Building Bazley's bound for ¹Σ⁺, ³Σ⁺ and ³Π in two electrons on charges 3/2 and 3/4 at R = 4 bohr

Two electrons move in the continuum around fixed point charges: X(1) and X(2) are a distance R apart, where R = 4. In atomic units Ĥ = h₁ + h₂ + 1/r₁₂, with h = −∇²/2 − (3/2)/r_X(1) − (3/4)/r_X(2). Energies omit the Coulomb energy among the centres, (9/8)/4 ≈ 0.281. The point group is C∞v, of whose rotations about the z axis only multiples of 45° are used to sort the states. In each of the sectors ¹Σ⁺ (totally symmetric), ³Σ⁺ and ³Π (transforming like x), the levels are E₀ ≤ E₁ ≤ …, with each multiplet counted once. Which configurations carry the lower bound on E₀?

Bounds are rounded outwards (lower ones down, upper ones up), and M's diagonal is rounded up with a margin. Gaps and percentages come from the printed numbers.

The states of h below −0.13 are counted by the eigenvalues above 1 of its Birman–Schwinger kernel. Expanding that in 1300 Sturmians, with a bound on the rest, shows that eigenvalue number 30 is at most 0.976, so there are only 29: 9×σ + 6×π + 3×δ + φ. Gaussian orbitals |i⟩ approximate those, and 4×σ + 2×π more, marked °, allow for correlation. Bounds on their residuals prove h ≥ Σ eᵢ|i⟩⟨i| − 0.13(1 − P), where P projects on all 37. These are the main ones used below, with their radius about the centre of charge, their mean inverse distance from each kind of centre (which shows where they sit) and their e:

orbital | √⟨r²⟩ | ⟨1/r_X(1)⟩ | ⟨1/r_X(2)⟩ | e
1σ | 1.73 | 1.50 | 0.25 | −1.3145
2σ | 2.94 | 0.32 | 0.75 | −0.6634
1π | 3.41 | 0.39 | 0.25 | −0.4531
3σ | 4.48 | 0.40 | 0.17 | −0.4061
4σ | 3.7 | 0.37 | 0.42 | −0.3703
2π | 5.1 | 0.24 | 0.26 | −0.2863
5σ | 6.3 | 0.19 | 0.26 | −0.2767
1δ | 5.8 | 0.21 | 0.18 | −0.2449
3π | 7.4 | 0.19 | 0.15 | −0.2245
6σ | 8.8 | 0.19 | 0.11 | −0.2038
4π | 8.1 | 0.15 | 0.16 | −0.1650
10σ° | 5.3 | 0.67 | 0.25 | −0.0917
11σ° | 4.6 | 0.86 | 0.67 | −0.0602
8π° | 5.4 | 0.65 | 0.22 | 0.0146
13σ° | 3.5 | 0.87 | 0.73 | 0.0589

Without repulsion a configuration has its bare energy, the sum of its e. A state with an electron outside P is only known to lie above −1.3145 − 0.13 = −1.4445, a ceiling on every bound from these orbitals. Bazley's projection restores part of the repulsion: by Cauchy–Schwarz, 1/r₁₂ is at least the operator that is (Q r₁₂ Q)⁻¹ on a set Q of configurations and 0 elsewhere, so that replacement lowers every level. A bound is set either by an eigenvalue of the matrix inside Q or by something left outside. Q starts from the lowest configuration. Each later step adds the lowest one outside if that holds the bound down, and otherwise the one that gains most at that step. The first few give a certificate: with their bare energies D on a diagonal and a rounded matrix M ≥ Q r₁₂ Q, completing squares in D + M⁻¹ − x leaves as many negative ones as there are eigenvalues below x. That is done with the exact M⁻¹ and shown rounded, without terms under 0.0005, and rounding M and x can leave it a little below the table's row for the same configurations. The conclusions use each table's last row, and not these short certificates.

¹Σ⁺ has 13·14/2 (σ⊗σ) + 8·9/2 (π⊗π) + 3·4/2 (δ⊗δ) + 1·2/2 (φ⊗φ) = 134 configurations. From above, 256 correlated Gaussians give −1.8559, which leaves 0.7731 to recover from bare (1σ)².

added to Q | its bare energy | bound set by | E₀ ≥ | recovered
(1σ)² | −1.3145 − 1.3145 = −2.6290 | 1σ 2σ | −1.9779 | 84.2%
1σ 2σ | −1.3145 − 0.6634 = −1.9779 | Q's matrix | −1.9471 | 88.2%
1σ 3σ | −1.3145 − 0.4061 = −1.7206 | Q's matrix | −1.9403 | 89.1%
1σ 11σ° | −1.3145 − 0.0602 = −1.3747 | Q's matrix | −1.9350 | 89.8%
1σ 13σ° | −1.3145 + 0.0589 = −1.2556 | Q's matrix | −1.9316 | 90.2%
1σ 10σ° | −1.3145 − 0.0917 = −1.4062 | Q's matrix | −1.9285 | 90.6%
1σ 6σ | −1.3145 − 0.2038 = −1.5183 | Q's matrix | −1.9246 | 91.1%
all 134 |  | Q's matrix | −1.8939 | 95.1%

For the first three, with x = −1.942:

rows of M | rows of M⁻¹, to four decimals | diagonal of D + M⁻¹ − x
1.465  −0.256  −0.347 | 0.7055  0.0436  0.0645 | 0.0185
−0.256  3.833  0.211 | 0.0436  0.2644  −0.0111 | 0.2285
−0.347  0.211  3.652 | 0.0645  −0.0111  0.2806 | 0.5020

The quadratic form is about 0.502(v₃ + 0.129v₁ − 0.022v₂)² + 0.228(v₂ + 0.197v₁)² + 0.0013v₁². Outside Q nothing is below 1σ 4σ at −1.6848, so E₀ ≥ −1.942, against the table's −1.9403.

³Σ⁺ has 13·12/2 (σ⊗σ) + 8·7/2 (π⊗π) + 3·2/2 (δ⊗δ) = 109 configurations. From above, 256 correlated Gaussians give −1.7108, which leaves 0.2671 to recover from bare 1σ 2σ.

added to Q | its bare energy | bound set by | E₀ ≥ | recovered
1σ 2σ | −1.3145 − 0.6634 = −1.9779 | Q's matrix | −1.7236 | 95.2%
1σ 5σ | −1.3145 − 0.2767 = −1.5912 | Q's matrix | −1.7221 | 95.8%
2σ 3σ | −0.6634 − 0.4061 = −1.0695 | Q's matrix | −1.7210 | 96.2%
1σ 4σ | −1.3145 − 0.3703 = −1.6848 | 1σ 3σ | −1.7206 | 96.3%
1σ 3σ | −1.3145 − 0.4061 = −1.7206 | Q's matrix | −1.7200 | 96.6%
2σ 4σ | −0.6634 − 0.3703 = −1.0337 | Q's matrix | −1.7190 | 96.9%
2σ 10σ° | −0.6634 − 0.0917 = −0.7551 | Q's matrix | −1.7181 | 97.3%
all 109 |  | Q's matrix | −1.7131 | 99.1%

For the first three, with x = −1.723:

rows of M | rows of M⁻¹, to four decimals | diagonal of D + M⁻¹ − x
3.94  −0.58  −0.35 | 0.2584  0.0223  0.0148 | 0.0035
−0.58  6.66  0.07 | 0.0223  0.1521  −0.0005 | 0.2839
−0.35  0.07  6.00 | 0.0148  −0.0005  0.1675 | 0.8210

The quadratic form is about 0.821(v₃ + 0.018v₁ − 0.001v₂)² + 0.284(v₂ + 0.079v₁)² + 0.0015v₁². Outside Q nothing is below 1σ 3σ at −1.7206, so E₀ ≥ −1.723, against the table's −1.7210.

³Π has 13·8 (σ⊗π) + 8·3 (π⊗δ) + 3·1 (δ⊗φ) = 131 configurations. From above, 256 correlated Gaussians give −1.4802, which leaves 0.2874 to recover from bare 1σ 1π.

added to Q | its bare energy | bound set by | E₀ ≥ | recovered
1σ 1π | −1.3145 − 0.4531 = −1.7676 | 1σ 2π | −1.6008 | 58.0%
1σ 2π | −1.3145 − 0.2863 = −1.6008 | 1σ 3π | −1.5390 | 79.5%
1σ 3π | −1.3145 − 0.2245 = −1.5390 | Q's matrix | −1.4884 | 97.1%
1π 3σ | −0.4531 − 0.4061 = −0.8592 | Q's matrix | −1.4874 | 97.5%
1σ 8π° | −1.3145 + 0.0146 = −1.2999 | Q's matrix | −1.4870 | 97.6%
1π 1δ | −0.4531 − 0.2449 = −0.6980 | Q's matrix | −1.4866 | 97.8%
4σ 2π | −0.3703 − 0.2863 = −0.6566 | Q's matrix | −1.4864 | 97.8%
all 131 |  | Q's matrix | −1.4829 | 99.1%

For the first four, with x = −1.489:

rows of M | rows of M⁻¹, to four decimals | diagonal of D + M⁻¹ − x
3.43  −0.61  −0.85  −0.35 | 0.3084  0.0330  0.0360  0.0198 | 0.0298
−0.61  5.29  0.37  0.00 | 0.0330  0.1933  −0.0063  0.0022 | 0.0815
−0.85  0.37  6.90  0.06 | 0.0360  −0.0063  0.1497  0.0007 | 0.0997
−0.35  0.00  0.06  5.33 | 0.0198  0.0022  0.0007  0.1889 | 0.8187

The quadratic form is about 0.819(v₄ + 0.024v₁ + 0.003v₂ + 0.001v₃)² + 0.0997(v₃ + 0.361v₁ − 0.063v₂)² + 0.0811(v₂ + 0.435v₁)² + 0.0009v₁². Outside Q nothing is below 1σ 4π at −1.4795, so E₀ ≥ −1.489, against the table's −1.4874. Ignoring everything outside Q, 1σ 1π alone, with its own ⟨r₁₂⟩, would give the false −1.7676 + 1/3.412 ≈ −1.475.

Taking out of the full Q every configuration with an orbital of one symmetry lowers the bounds by:

orbitals | ¹Σ⁺ | ³Σ⁺ | ³Π
σ | 0.7351 (to bare (1σ)²) | 0.2648 (to bare 1σ 2σ) | 0.2847 (to bare 1σ 1π)
π | 0.0143 | 0.0010 | 0.2847 (to bare 1σ 1π)
δ | under 0.0001 | under 0.0001 | 0.0009
φ | under 0.0001 | unused | under 0.0001

The full bounds took 10 s. In the vector that attains each (uncertified), the slack comes from the projected repulsion and from replacing h by e. Those two parts reach from the unrounded bound up to that vector's own true energy, and so need not add up to the gap to the Gaussians' upper bound. That gap is also given relative to the ionization energy (the ion's ground energy, from a separate trial function, less this level's upper bound: −1.314 + 1.855 = 0.541 for ¹Σ⁺, −1.314 + 1.710 = 0.396 for ³Σ⁺, −1.314 + 1.480 = 0.166 for ³Π).

sector | leading weights | true − projected repulsion | ⟨h₁ + h₂⟩ − bare | gap
¹Σ⁺ | (1σ)² 0.861, 1σ 2σ 0.079, 1σ 3σ 0.032 | 0.6578 − 0.6186 = 0.0392 | 0.0121 | 0.0380 (7.0%)
³Σ⁺ | 1σ 2σ 0.954, 1σ 4σ 0.029, 1σ 5σ 0.0099 | 0.2491 − 0.2483 = 0.0008 | 0.0017 | 0.0023 (0.58%)
³Π | 1σ 1π 0.694, 1σ 2π 0.159, 1σ 3π 0.139 | 0.2248 − 0.2229 = 0.0019 | 0.0016 | 0.0027 (1.6%)